Seven particles with springs and Coulomb repulsion: the lowest level of each permutation symmetry

Seven particles of equal mass move in the three-dimensional continuum at zero total momentum, with H = Σpᵢ²/2m + Σv(rᵢⱼ) over 21 pairs and v(r) = r² + 0.5/r. Units are ħ = m = 1. Functions of their positions are sorted by Young diagrams, from the symmetric [7] to the antisymmetric [1,1,1,1,1,1,1]. Bound the bottom E of the spectrum for each diagram. Which orderings follow?

Bounds and ranges are rounded outwards (lower ends down, upper ends up). Gaps come from the printed numbers.

Pairs. At zero total momentum H is the sum over pairs of ap² + v with a = 2/7 (Hall–Post), so an even pair is above that operator's lowest even level, and an odd pair above its lowest odd one. These are at least 2.315 and 3.172. On average, even pairs outnumber odd ones by the diagram's content, Σ(column − row).
Stars. H is also half the sum, over each choice of a central particle, of the others moving independently around it in ap² + v with a = 1/6 (Lévy-Leblond). They must fill its levels as if each column of the diagram were one kind of fermion. Let Fₙ be the sum of the lowest n states; labels such as 1p count the levels within a partial wave. A column of length n then contributes [(7 − n)Fₙ + nFₙ₋₁]/2. The lowest states are at or above 2.010 (1s), 2.605 (1p ×3) and 3.317 (1d ×5).
diagram | content | even, odd pairs | pairs: E ≥
[7] | 21 | 21, 0 | 48.61
[6,1] | 14 | 17.5, 3.5 | 51.61
[5,2] | 9 | 15, 6 | 53.75
[5,1,1] | 7 | 14, 7 | 54.61
[4,3] | 6 | 13.5, 7.5 | 55.04
[4,2,1] | 3 | 12, 9 | 56.32
[4,1,1,1] | 0 | 10.5, 10.5 | 57.61
[3,3,1] | 1 | 11, 10 | 57.18
[3,2,2] | −1 | 10, 11 | 58.04
[3,2,1,1] | −3 | 9, 12 | 58.89
[3,1,1,1,1] | −7 | 7, 14 | 60.61
[2,2,2,1] | −6 | 7.5, 13.5 | 60.18
[2,2,1,1,1] | −9 | 6, 15 | 61.47
[2,1,1,1,1,1] | −14 | 3.5, 17.5 | 63.61
[1,1,1,1,1,1,1] | −21 | 0, 21 | 66.61
Stars beat pairs for none of these; for [1,1,1,1,1,1,1] they give 3.5 F₆ ≥ 57.60.

Upper bounds come from one determinant for each column, a product that has exactly that symmetry because the columns fill nested sets of oscillator orbitals, the lowest being exp(−r²/2s), filled in the order x, y, z, xx, xy, xz, yy, …. With Q quanta, their internal kinetic energy is (Q + 9)/2s, and their potential energy is a sum of Talmi integrals Iₖ, the means of v in the densities r²ᵏ exp(−r²/2s). As v is convex in r², any tangent α + λr² lies below it, and that solvable problem bounds E from the same side (envelope theory). The gap to the best lower bound is relative to the trial state's kinetic energy.
diagram | Q | ⟨V⟩ | s | E ≤ | envelope: E ≥ | gap
[7] | 0 | 21I₀ | 0.331 | 49.01 | 44.93 | 2.9%
[6,1] | 1 | (35/2)I₀ + (7/2)I₁ | 0.322 | 52.02 | 48.15 | 2.6%
[5,2] | 2 | (59/4)I₀ + (11/2)I₁ + (3/4)I₂ | 0.314 | 55.10 | 51.44 | 7.7%
[5,1,1] | 2 | 14I₀ + 7I₁ | 0.314 | 54.99 | 51.44 | 2.2%
[4,3] | 3 | (51/4)I₀ + 6I₁ + (9/4)I₂ | 0.308 | 58.26 | 54.78 | 17%
[4,2,1] | 3 | (23/2)I₀ + (17/2)I₁ + I₂ | 0.308 | 58.08 | 54.78 | 9.0%
[4,1,1,1] | 3 | (21/2)I₀ + (21/2)I₁ | 0.307 | 57.94 | 54.78 | 1.7%
[3,3,1] | 4 | (39/4)I₀ + (17/2)I₁ + (11/4)I₂ | 0.303 | 61.27 | 58.16 | 14%
[3,2,2] | 4 | 9I₀ + 10I₁ + 2I₂ | 0.303 | 61.16 | 58.16 | 14%
[3,2,1,1] | 4 | (33/4)I₀ + (23/2)I₁ + (5/4)I₂ | 0.302 | 61.05 | 58.16 | 10%
[3,1,1,1,1] | 5 | (27/4)I₀ + (109/8)I₁ − 2I₂ + (21/8)I₃ | 0.299 | 64.37 | 61.58 | 12%
[2,2,2,1] | 5 | 6I₀ + (25/2)I₁ + (5/2)I₂ | 0.298 | 64.15 | 61.58 | 11%
[2,2,1,1,1] | 6 | (81/16)I₀ + (231/16)I₁ − (33/16)I₂ + (57/16)I₃ | 0.295 | 67.58 | 65.03 | 10%
[2,1,1,1,1,1] | 7 | (25/8)I₀ + (67/4)I₁ − (35/8)I₂ + (11/2)I₃ | 0.292 | 70.79 | 68.50 | 8.4%
[1,1,1,1,1,1,1] | 9 | (157/8)I₁ − (31/4)I₂ + (73/8)I₃ | 0.287 | 77.30 | 75.51 | 5.7%

What follows. The bounds order 94 of the 105 pairs of diagrams, through chains of these steps: [7] is below [6,1]; [6,1] is below [5,2] and [5,1,1]; [5,2] is below [4,2,1] and [4,1,1,1]; [5,1,1] is below [4,3], [4,2,1] and [4,1,1,1]; [4,3] is below [3,2,1,1]; [4,2,1] and [4,1,1,1] are below [3,3,1], [3,2,2] and [3,2,1,1]; and more. Among them are [5,1,1] < [4,3], [4,1,1,1] < [3,3,1] and [4,1,1,1] < [3,2,2], where neither diagram comes from the other by moving boxes downwards. The step from [7] to [6,1] costs between 2.60 and 3.41.